The C4–C5 spin correlation in divinylamine from density matrices under an energy cap

Divinylamine, C₄H₇N, is the planar all-trans zigzag CH₂–CH–NH–CH–CH₂, numbered 1 to 5 in that order. Its chain bonds lie in the yz plane at ±30° to +y, with the even atoms towards +z, and all its angles are 120°. Its bonds, and their symmetric copies, are C1–C2 = 1.35, C2–N3 = 1.39, C–H = 1.09 and N–H = 1.01 Å. Ĥ is the Coulomb Hamiltonian of 6 π electrons (32 more are frozen) in 5 orbitals: π₁² π₂² π₃² of Hartree–Fock (RHF) in cc-pVDZ, and the 2 virtual π combinations closest to the STO-3G space. Its rounded integrals define a finite-basis problem, not the continuum one. Energies are in mEh, with totals counted from E(RHF) = −209.957 Eh. The Fock levels are π₁ −544 (58% on N3), π₂ −378 (26% each on C1 and C5), π₃ −279, π₄ 274 (26% each on C2 and C4) and π₅ 342 (27% each on C2 and C4). Percentages are uncertified weights of orbitals on atoms and, below, of vectors in excitations i → a of the RHF determinant (only the largest are listed).

ψ is the lowest of 28 ¹A₁ states (in C₂v), and A is the C4–C5 spin correlation, the scalar product of the π spins on the two atoms, averaged over its C₂v images. Operators are projected on these states. Atomic orbitals are the valence STO-3G functions, projected on the active orbitals and Löwdin-orthogonalized. Enclose ⟨A⟩ in ψ by semidefinite programs over the 106 elements of the one- and two-electron density matrices, given the electron number N, the spin S and an upper bound U on the energy. Bounds are rounded outwards. Widths are taken from the printed bounds; other table entries, intermediate steps and diagnostics use unrounded values.

On the ¹A₁ states, verified factorizations give A₋ = −0.75 ≤ A ≤ A₊ = 0.25. Every state has ⟨O†O⟩ ≥ 0 for O ~ aa (D), a†a† (Q) and a†a (G), and ⟨O†O + OO†⟩ ≥ 0 for aaa (T1) and a†aa (T2). For O ~ a†a that keep its spin and spatial symmetry, the eigenstate ψ also obeys 4 Brillouin equations ⟨[Ĥ, O]⟩ = 0 (B) and, being the lowest, stability, ⟨[O†, [Ĥ, O]]⟩ ≥ 0 (St). So ⟨A⟩ lies between the extremes of A over all density matrices that pass these tests and have ⟨Ĥ⟩ ≤ U; no gap is needed. With U = −48.31, from full CI, verified dual solutions give these intervals, whose widths are in units of 0.116, the distance from RHF's −0.322 to the uncertified true −0.438:
conditions | largest block | seconds | energy ≥ | ⟨A⟩ | width
D and occupations ≤ 2 | 9 | 0.14 | −1081 | [−1.70, 0.63] | 20
DQ | 9 | 0.14 | −65 | [−0.56, −0.26] | 2.6
DQG | 13 | 0.26 | −49.4 | [−0.458, −0.414] | 0.38
DQG + B | 13 | 0.28 | −49.4 | [−0.454, −0.417] | 0.32
DQG + T1 + T2 | 63 | 1.9 | −48.318 | [−0.4399, −0.4364] | 0.030
DQG + T1 + T2 + B | 63 | 2.1 | −48.318 | [−0.4396, −0.4366] | 0.026

B removes 16% of the DQG width. It cannot raise the energy bound, since the relaxed set is closed under orbital rotations. T1 and T2 take the distance from that bound to U from 1.09 to 0.008, for which a square-root law predicts a width of 0.044×√(0.008/1.09) ≈ 0.0038; it is 0.0035. Keeping occupations between 0 and 2, DQG + B gives [−0.457, −0.412] without D, [−0.479, −0.387] without Q and [−0.54, −0.27] without G.

On states of this N and S, with the squares O†O sorted by O's spin, the DQG certificates read, with rounded multipliers, A + 0.458 ⪰ 0.00992(U − Ĥ) + squares, whose mean in ψ includes 47% from singlet G, 19% from singlet Q and 17% from triplet G; and −0.414 − A ⪰ 0.0101(U − Ĥ) + squares, whose mean in ψ includes 36% from singlet G, 25% from singlet Q and 15% from singlet D. DQG's extreme one-electron density matrices (uncertified) differ most in:
element | at the minimum | in ψ | at the maximum
π₃–π₅ | 0.046 | 0.022 | −0.024
π₄ | 0.090 | 0.070 | 0.060
π₂ | 1.926 | 1.942 | 1.955
π₅ | 0.071 | 0.056 | 0.044
The minimum has |⟨[Ĥ, O]⟩| = 28 for the rotation of π₃ into π₅, and a violated doublet T2 condition, led by a†(π₃) a(π₄) a(π₃). The maximum has |⟨[Ĥ, O]⟩| = 30 for the rotation of π₃ into π₅, and a violated doublet T2 condition, led by a†(π₄) a(π₅) a(π₃).

Looser caps give these intervals, beside the extremes over genuine states under the same cap:
cap U | all ¹A₁ states (uncertified) | DQG | DQG + B | DQG + B + St
none | – | [A₋, A₊] | [−0.69, 0.24] | [−0.69, 0.23]
0 (RHF) | [−0.57, −0.29] | [−0.58, −0.28] | [−0.55, −0.30] | [−0.55, −0.30]
−46.8 (CISD) | [−0.463, −0.413] | [−0.469, −0.402] | [−0.464, −0.407] | [−0.464, −0.407]
−48.31 (full CI) | [−0.4397, −0.4366] | [−0.458, −0.414] | [−0.454, −0.417] | [−0.454, −0.417]

The RHF value, −0.32155, is first excluded by DQG, and DQG + T1 + T2 + B proves that correlation in this space lowers ⟨A⟩ by 0.1150 to 0.1181. ⟨A⟩ is negative, as DQ is the first to prove. Since separable states of two orbitals cannot go below −1/4, these two are entangled.